Weighted clusters for the spin-1/2 XXZ model on the pendant-spin sodalite net, J = (1, 1), Δ = 0.5

Spins 1/2 sit on the infinite sodalite net with one extra site hanging from every site. Its 3D cell has twelve sites (A1 to A6, B1 to B6), and A4(0,0,−1) is A4 shifted by (0,0,−1) cells. Each cell's 18 bonds form two symmetry classes:
class 1, J₁ = 1: A1–A2, A1–A3, A1–A4(0,0,−1), A1–A6(0,1,0), A2–A3(−1,0,0), A2–A4, A2–A5(0,1,0), A3–A5(0,0,−1), A3–A6, A4–A5, A4–A6(−1,0,0), A5–A6 (making a connected net)
class 2, J₂ = 1: A1–B1, A2–B2, A3–B4, A4–B3, A5–B5, A6–B6 (to the pendant sites, making dimers)
H = Σ J (SˣᵢSˣⱼ + SʸᵢSʸⱼ + Δ SᶻᵢSᶻⱼ) counts each bond once, with Δ = 0.5 and ħ = 1. Bound the ground-state energy per site, e.

Bounds are rounded outwards (lower ones down, upper ones up). Unless stated otherwise, gaps and percentages come from the printed numbers.

Let t₁, t₂ be the means of ⟨SˣSˣ + SʸSʸ⟩ over each class and z₁, z₂ those of ⟨SᶻSᶻ⟩ over each class. Then e = t₁ + 0.5 t₂ + 0.5 z₁ + 0.25 z₂. One bond splits by its total Sᶻ, with levels −0.625, 0.375, 0.125. Term by term, e ≥ −(3/2) × 0.625 = −0.9375.

Any state bounds e from above. These repeat a unit along the given cell vectors, perhaps with commuting or disjoint gates on top, so that interval arithmetic can evaluate them on the infinite lattice.
optimized unit | repeated by | e ≤
24 unentangled spins | (1,1,0) (1,0,1) (0,1,1) | −0.375 + 10⁻⁶
24 spins with 36 commuting gates exp(−iθSᶻSᶻ), one a bond, in local axes | (1,1,0) (1,0,1) (0,1,1) | −0.4397
one 16-site and one 8-site cluster | (1,1,0) (1,0,1) (0,1,1) | −0.4292
one 16-site and one 8-site cluster joined by three 4-site gates | (1,1,0) (1,0,1) (0,1,1) | −0.4434

For Anderson's cluster bound, spread one cell's total couplings, 12 for t₁, 6 for t₂, 6 for z₁ and 3 for z₂, over the matching terms in a cluster, to make an operator W. Averaged over its symmetry copies, ⟨W⟩ = 12e in the ground state, so e ≥ λ/12 for its lowest eigenvalue λ. The weights can be tuned, and other terms added with weights that cancel over equivalent places, since neither changes that average. These are six of 40 clusters tried with tuned weights, each the best trade-off of bound and simplicity in its size range, except III, picked as a weaker contrast:
I, A1 with four of its five neighbours: A1, A2, A3, A4(0,0,−1), B1
II, A1 with its five neighbours and one further site: A1, A2, A6(0,1,0), A3, A4(0,0,−1), B1, A5(0,0,−1)
III, a class-1 square with four of its twelve neighbours: A1, A2, A5(0,1,0), A6(0,1,0), B1, B2, B5(0,1,0), B6(0,1,0)
IV, A1 with its five neighbours and three further sites: A1, A2, A6(0,1,0), A3, A4(0,0,−1), B1, A5(0,0,−1), A5(0,1,0), B2
V, a class-1 bond with its eight neighbours and two further sites: A1, A2, A5(0,1,0), A6(0,1,0), B1, B2, B5(0,1,0), B6(0,1,0), A3, A4, A3(−1,0,0), A4(0,0,−1)
VI, a class-1 bond with its eight neighbours and four further sites: A1, A2, A5(0,1,0), A6(0,1,0), B1, B2, A3, A4, A3(−1,0,0), A4(0,0,−1), A5(0,0,−1), A6(−1,0,0), B5(0,1,0), B6(0,1,0)

The table has certified lower bounds on e, with the number of free weights in brackets. The gap is from a row's best bound to the best trial state's energy, relative to that energy's magnitude, 0.4434.
cluster | sites | bonds by class | equal weights | tuned weights | added pair terms | added four-site terms | gap | seconds
I | 5 | 3+1 | −0.5142 | −0.5142 (2) | −0.5142 (4) | −0.5142 (7) | 16% | 0.1
II | 7 | 6+1 | −0.5364 | −0.4957 (4) | −0.4835 (10) | −0.4832 (37) | 9.0% | 0.5
III | 8 | 4+4 | −0.5173 | none free | none free | none free | 17% | 0.2
IV | 9 | 8+2 | −0.5542 | −0.4843 (12) | −0.4719 (36) | not run | 6.4% | 0.9
V | 12 | 8+4 | −0.4941 | −0.4722 (8) | −0.4658 (28) | not run | 5.1% | 3
VI | 14 | 12+4 | −0.5331 | −0.4712 (10) | −0.4607 (40) | not run | 3.9% | 19
On VI, tuned weights close 69% of the gap from −0.5331 and added pair terms 12%. The 7 sites of II beat the 8 of III by 0.0341.

Number the sites of V from 1 to 12. Each row's terms share its weight evenly.
for | terms | equal weight | mean in a ground state of that W | tuned weight
t₁ | 1–2 | 1.5 | −0.201 | 5
t₁ | 1–4, 2–3 | 3 | −0.195 | 3.6
t₁ | 1–9, 1–12, 2–10, 2–11 | 6 | −0.309 | 3.2
t₁ | 3–4 | 1.5 | −0.216 | 0.2
t₂ | 1–5, 2–6 | 3 | −0.309 | 5.2
t₂ | 3–7, 4–8 | 3 | −0.408 | 0.8
z₁ | 1–2 | 0.75 | −0.034 | −1.3
z₁ | 1–4, 2–3 | 1.5 | −0.040 | 1.3
z₁ | 1–9, 1–12, 2–10, 2–11 | 3 | −0.073 | 5.6
z₁ | 3–4 | 0.75 | −0.058 | 0.4
z₂ | 1–5, 2–6 | 1.5 | −0.073 | 2.5
z₂ | 3–7, 4–8 | 1.5 | −0.169 | 0.5
Equal weights let t₁ be −0.309 on 1–9 but −0.195 on the equivalent 1–4. Tuning gives these two terms the weights 0.80 and 1.8, and both means become −0.252 in a mixture of the tuned W's lowest states. For total Sᶻ = 0, 1, 2, 3, 4, W's lowest levels are −5.6653, −5.6305, −5.5218, −5.2903, −4.7651, and no other sector goes below the least of them. With these rounded weights, interval Cholesky factorization proves W ≥ −5.6654, so e ≥ −0.4722.

That optimum still tells apart operators that the lattice makes equivalent. Added terms equalize the sets (a), (b) and (c) in turn, each the best of up to four tried, using six of the 20 further free weights.
set | added terms | mean just before its turn | weight
(a) | SˣSˣ + SʸSʸ on 1–6, 2–5 | 0.228 | −0.9
(a) | SˣSˣ + SʸSʸ on 1–8, 2–7 | 0.204 | −1.45
(a) | SˣSˣ + SʸSʸ on 3–6, 4–5 | 0.236 | −0.25
(a) | SˣSˣ + SʸSʸ on 3–8, 4–7 | 0.213 | −0.57
(a) | SˣSˣ + SʸSʸ on 5–9, 5–12, 6–10, 6–11 | 0.234 | 3.17
(b) | SˣSˣ + SʸSʸ on 1–3, 2–4 | 0.205 | −1.37
(b) | SˣSˣ + SʸSʸ on 9–12, 10–11 | 0.238 | 1.37
(c) | SˣSˣ + SʸSʸ on 1–7, 2–8 | −0.203 | 0.67
(c) | SˣSˣ + SʸSʸ on 3–5, 4–6 | −0.234 | −0.67
The twelve earlier weights are now 1.81, 1.39, 8.95, −0.15, 6.6, −0.6, 3.03, 3.71, −1.13, 0.39, 0.75, 2.25. With this rounding, W ≥ −5.6017, so e ≥ −0.4669, a gain of 0.0053. With unrounded weights, the three steps bring 55%, 29% and 15% of the gain (99% in all, owing to rounding). The table's −0.4658 comes from a separate certificate, with all 28 free weights tuned to seven decimals.

The best lower bound is the table's entry for VI with added pair terms, whose certificate isn't printed. So −0.4607 ≤ e ≤ −0.4434, which is 0.0684 to 0.0857 below the unentangled state's −0.375. Quantum Monte Carlo on 768 sites at temperature 1/40 gives an uncertified −0.4457 ± 0.0002, 87% of the way from the lower bound to the upper.
uncertified mean | optimum of cluster VI | best trial state | difference × coefficient in e
t₁ | −0.2460 | −0.2381 | 0.0079
t₂ | −0.3370 | −0.3258 | 0.0056
z₁ | −0.0424 | −0.0402 | 0.0011
z₂ | −0.1001 | −0.0896 | 0.0026
The last column adds up to 0.0172, which differs from cluster VI's gap of 0.0173 owing to rounding.

Retuning cluster V, without added terms, at other values of Δ gives these bounds, beside its uncertified means:
Δ | e ≥ | t₁ | t₂ | z₁ | z₂
−0.1 | −0.4215 | −0.27 | −0.32 | −0.03 | −0.07
0.1 | −0.4364 | −0.27 | −0.33 | −0.04 | −0.08
0.3 | −0.4532 | −0.26 | −0.33 | −0.04 | −0.09
0.7 | −0.4942 | −0.24 | −0.34 | −0.06 | −0.12
0.9 | −0.5215 | −0.22 | −0.33 | −0.08 | −0.14
1.3 | −0.6043 | −0.14 | −0.25 | −0.16 | −0.20
Used as a trial state at another Δ, the original ground state has energy e + (z₁ + 0.5 z₂)(Δ − 0.5), which can't be below that row's bound. Since e ≤ −0.4434, Δ = 0.9 gives z₁ + 0.5 z₂ ≥ (−0.5215 + 0.4434)/0.4 ≥ −0.196 and Δ = −0.1 gives z₁ + 0.5 z₂ ≤ (−0.4215 + 0.4434)/(−0.6) ≤ −0.036.